A donor with mass ratio 2 in a magnetic field of 4, odd in z: a moment bootstrap for the energy, and which identities to add

An electron moves at distance r from a charge 1 fixed at the origin, and at distance ρ from the z axis. Its mass is 2 along z and 1 across, so throughout, the z terms of ∇² and of products of gradients are divided by 2. A magnetic field of strength 4 is parallel to z. In the symmetric gauge, and with spin left out, it adds 4²/8 times the squared distance from the axis. E is the lowest level with angular momentum 0 about the z axis that is odd in z. In the crystal's effective atomic units
  H = −∇²/2 + V, with V = 2ρ² − 1/r.
A large variational calculation gives E ≈ 1.48590 (computed), and the continuum for this symmetry starts at 2. The task is to prove a lower bound without a basis set.

The configurations are 0 ≤ ρ ≤ r. The lowest state is unique and has no nodes beyond those that its symmetry forces, so it is χ times a function of r and ρ, where χ = z. As ∇²χ = 0, ∇²(χf) = χΔf, where Δf = ∇²f + 2∇χ·∇f/χ. Then
  |∇r|² = 1/2 + ρ²/(2r²), |∇ρ|² = 1, ∇r·∇ρ = ρ/r, Δr = 3/r − ρ²/(2r³), Δρ = 1/ρ.

Let ψ be the lowest state, ⟨X⟩ the mean of X with weight |ψ|², and g = ∇ ln(ψ/χ). For any function f, ⟨f(H − E)⟩ = 0, which after integrating by parts reads
  ⟨f|g|²/2 + f(V − E) − Δf/4⟩ = 0.
For any vector field Y, integrating by parts gives
  ⟨Y·g + div Y/2⟩ = 0,
where div includes the weight |χ|², so that div(h∇v) = ∇h·∇v + hΔv. Here Y and ∇f must stay bounded near the charges, have no jumps, and grow at most like a power, so that no boundary term is left. The bootstrap keeps a few of these identities, forgets that they come from a wave function, and allows any probability distribution of the configuration and of g that satisfies them. The bound is the lowest energy of any allowed distribution. An identity that this distribution already satisfies can't improve it alone. One that it violates may not either, if other distributions tie with it. To prove a bound, add the identities with multipliers, so that f and Y become sums, and κ multiplies the virial theorem, ⟨|g|²/2 − V′/2⟩ = 0, where V′ is the derivative of V with respect to a dilation, which multiplies each term by its degree in length. Completing the square in g gives
  ⟨f(V − E) − κV′/2 − Δf/4 + div Y/2 − |Y|²/(2(f + κ))⟩ ≤ 0, provided that f ≥ 0 and f + κ ≥ 0.
So if the function in these brackets is nowhere negative with E₀ in place of E, then (E − E₀)⟨f⟩ ≥ 0, and E ≥ E₀. “Proved” means that this was verified rigorously for all configurations by Bernstein subdivision. Proved bounds are rounded down, and the gaps and their percentages come from the bounds and E as printed. Limits are for ε → 0⁺, and a vanishing probability can still add to a mean that is large there. The distributions are rounded, so they meet even the kept identities only to within about 3% of their terms.

Each round scans a list of 17 simple identities for single additions, taking each f with its matching Y. It also looks for groups, by adding all the identities up to some degree and, if they gain, dropping the least useful in turn. It sets aside additions that gain too little, are numerically doubtful, or would bring more than 6 new identities or 17 in all. Of the rest it keeps the one with the largest estimate of ln(old gap/new gap)/(n + 1), even if another has a better bound. Here n is the number of identities added, and the gap is to the computed E. Any other additions shown are picked afterwards, and only if their bounds are worse and don't nearly tie. The tests on the distributions also come afterwards, and play no part in the choice.

Start with (1) and (2):
  (1) f = 1: ⟨|g|²⟩/2 + 2⟨ρ²⟩ − ⟨1/r⟩ − E = 0.
  (2) Y = ∇r: ⟨∇r·g⟩ + 3⟨1/r⟩/2 − ⟨ρ²/r³⟩/4 = 0.
With f = 1 and Y = 0.81∇r, E ≥ −0.2 is proved, which leaves a gap of 1.7 to the computed E.

Round 1. Some of the candidate identities:
  (3) f = rρ²: ⟨rρ²|g|²⟩/2 − ⟨r⟩ − 7⟨ρ²/r⟩/4 + ⟨ρ⁴/r³⟩/8 − ⟨ρ²⟩ + 2⟨rρ⁴⟩ − E⟨rρ²⟩ = 0.
  (4) Y = rρ²∇r: ⟨rρ²∇r·g⟩ + 11⟨ρ²⟩/4 = 0.
  (5) Y = ρ∇ρ: ⟨ρ∇ρ·g⟩ + 1 = 0.
  (6) f = r: ⟨r|g|²⟩/2 − 3⟨1/r⟩/4 + ⟨ρ²/r³⟩/8 − 1 + 2⟨rρ²⟩ − E⟨r⟩ = 0.
  (7) Y = r∇r: ⟨r∇r·g⟩ + 7/4 = 0.
  (8) The virial theorem, from ⟨[H, G]⟩ = 0 for the generator G of dilations: ⟨|g|²⟩/2 − ⟨1/r⟩/2 − 2⟨ρ²⟩ = 0.
Adding identities to those kept so far would give (computed):
  (3) and (4): no gain (meaning under about 1% of what is left to gain)
  (5): E ≥ 0.86
  (6) and (7): E ≥ −0.12
  (8): no gain
Keep (5). With f = 1 and Y = ∇r + 1.1ρ∇ρ, E ≥ 0.85 is proved, which leaves a gap of 0.64.
The allowed distribution with the lowest energy is about this one (computed), which no wave function has:
  probability 0.84 at r = 0.67, ρ = 0.67 (perpendicular to the axis), with g = −∇r − 0.737∇ρ
  probability 0.16 at r = 1/ε, ρ = 0 (far away, along the axis), with g = −∇r

Round 2. Some of the candidate identities, tested on this distribution with E = 0.85:
  (9) f = ρ²: ⟨ρ²|g|²⟩/2 − 1 − ⟨ρ²/r⟩ + 2⟨ρ⁴⟩ − E⟨ρ²⟩ = 0.
    Here the left side is 0.57 − 1.00 − 0.56 + 0.34 − 0.32 ≈ −0.97.
  (10) Y = ρ²∇r: ⟨ρ²∇r·g⟩ + 5⟨ρ²/r⟩/2 − ⟨ρ⁴/r³⟩/4 = 0.
    Here the left side is −0.65 + 1.41 − 0.14 ≈ 0.62.
  (6) as above.
    Here the left side tends to −∞.
  (7) as above.
    Here the left side tends to −∞.
  (8) as above.
    Here the left side is 1.31 − 0.63 − 0.75 ≈ −0.07.
  (11) f = r²: ⟨r²|g|²⟩/2 − 7/4 − ⟨r⟩ + 2⟨r²ρ²⟩ − E⟨r²⟩ = 0.
    Here the left side tends to −∞.
  (12) Y = r²∇r: ⟨r²∇r·g⟩ + 2⟨r⟩ + ⟨ρ²/r⟩/4 = 0.
    Here the left side tends to −∞.
Adding identities to those kept so far would give (computed):
  (9) and (10): E ≥ 1.10
  (6) and (7): no gain
  (8): no gain
  (11) and (12): no gain
Keep (9) and (10). Leaving one of them out would give, for example (computed):
  (9) alone: no gain
With f = 1 + 0.2ρ² and Y = (0.82 + 0.8ρ²)∇r + 1.47ρ∇ρ, E ≥ 1.09 is proved, which leaves a gap of 0.40.
The allowed distribution with the lowest energy is about this one (computed), which no wave function has:
  probability 0.47 at r = 1/ε, ρ = 0 (far away, along the axis), with g = −0.82∇r
  probability 0.41 at r = 0.95, ρ = 0.95 (perpendicular to the axis), with g = −1.31∇r − 1.18∇ρ
  probability 0.12 at r = 0.19, ρ = 0.19 (perpendicular to the axis), with g = −0.843∇r − 0.277∇ρ

Round 3. Some of the candidate identities, tested on this distribution with E = 1.09:
  (6) as above.
    Here the left side tends to −∞.
  (7) as above.
    Here the left side tends to −∞.
  (13) Y = rρ∇ρ: ⟨rρ∇ρ·g⟩ + ⟨r⟩ + ⟨ρ²/r⟩/2 = 0.
    Here the left side tends to +∞.
  (8) as above.
    Here the left side is 1.43 − 0.53 − 0.75 ≈ 0.15.
  (11) as above.
    Here the left side tends to −∞.
  (12) as above.
    Here the left side tends to −∞.
  (3) as above.
    Here the left side tends to −∞.
  (4) as above.
    Here the left side is −0.88 + 1.03 ≈ 0.15.
Adding identities to those kept so far would give (computed):
  (6), (7), (8) and (13): E ≥ 1.46
  (11) and (12): no gain
  (6) and (7): no gain
  (3) and (4): no gain
  (8): E ≥ 1.11
Keep (6), (7), (8) and (13). Leaving one of them out would give, for example (computed):
  (6), (7) and (13) alone: E ≥ 1.43
  (6), (7) and (8) alone: E ≥ 1.11
With f = 1 + 3.75r, Y = (3.28 + 5.1r − 0.007ρ²)∇r + (7.5rρ − 3.22ρ)∇ρ and κ = 1, E ≥ 1.462 is proved, which leaves a gap of 0.024.
One more round was tried, but did not end in a better proved bound.

With 9 identities, the gap is 1.4% of the first one, and 4.6% of the binding energy.